A particle in a convex quadrilateral

The vertices are A(0, 0), B(6, 0), C(4, 1) and D(0, 2). Bound the lowest eigenvalue λ of the continuum −∇² with hard walls.

Bounds are rounded outwards (lower ones down, upper ones up), and mean energies are rounded up. Gaps and errors come from the printed bounds.

Each side has a linear function d that vanishes on it, and a point's distance from it is d/|∇d|.

side | function | length | value at (1, 1) | length/distance
AB | d₁ = y | 6 | 1 | 6
BC | d₂ = 6 − x − 2y | √5 | 3 | 5/3
CD | d₃ = 8 − x − 4y | √17 | 3 | 17/3
DA | d₄ = x | 2 | 1 | 2

The area is S = 7, the perimeter P = 14.359, and the last column adds up to Q = 15.333. As 4d₁ + d₃ + d₄ = 8, the inradius is R ≤ 8/(4 + √17 + 1) ≤ 0.8769. With j = 2.4048255… the first zero of J₀, the classical inequalities for convex regions give:

name | inequality | bound
Hersch | λ ≥ (π/2R)² | 3.208
Makai | λ ≥ (πP/4S)² | 2.595
Faber–Krahn | λ ≥ πj²/S | 2.595
Pólya–Szegő | λ ≤ j²Q/2S | 6.334
Pólya | λ ≤ (πP/2S)² | 10.39

Next, |∇ψ|² = (1/2)(∂xψ − ∂yψ)² + (1/2)(∂xψ + ∂yψ)². The longest chords in these directions are 2×(1, −1) (between D and (2, 0)) and (8/5)×(1, 1) (between A and (8/5, 8/5)). On a chord t×v, the squared derivative along v costs at least π²/t², so λ ≥ π²(1/8 + 25/128) ≥ 3.161.

Barta's bound is the infimum of −∇²φ/φ for a positive φ. With φ = d₁ d₃ d₄^0.8 that ratio is

0.16/d₄² + 8/(d₁d₃) + 1.6/(d₃d₄).

Exact Bernstein coefficients on 18 triangles show it to be at least 3.2. At (1, 0.8), where d = (0.8, 3.4, 3.8, 1), it is 3.213. This bound is below Hersch's.

Crouzeix–Raviart elements prove λ₂ ≥ 7.19, so Temple's bound is mean − variance/(7.19 − mean). The trial states are d₁d₂d₃d₄ times a polynomial. The mean energy and variance below belong to the polynomial that is best for Temple, and Rayleigh's upper bound has its own.

degree | terms | mean | variance | Temple | Rayleigh | gap/Rayleigh | time
0 | 1 | 6.094 | 39.0 | no bound | 6.094 | – | 4 ms
1 | 3 | 4.904 | 4.08 | 3.119 | 4.872 | 36% | 5 ms
2 | 6 | 4.880 | 3.203 | 3.493 | 4.859 | 28% | 7 ms
4 | 15 | 4.8262 | 0.339 | 4.682 | 4.771 | 1.9% | 10 ms
6 | 28 | 4.837 | 0.19 | 4.756 | 4.769 | 0.27% | 20 ms
8 | 45 | 4.83131 | 0.1595 | 4.7636 | 4.76822 | 0.097% | 30 ms

Lehmann–Goerisch with 571 quintic finite-element functions gives 4.768111 ≤ λ ≤ 4.768113. Measured from the latter, Temple's error at degree 8 is about 42 times Rayleigh's. At C, with 167.5°, ψ grows as r^1.07, but these polynomials as r².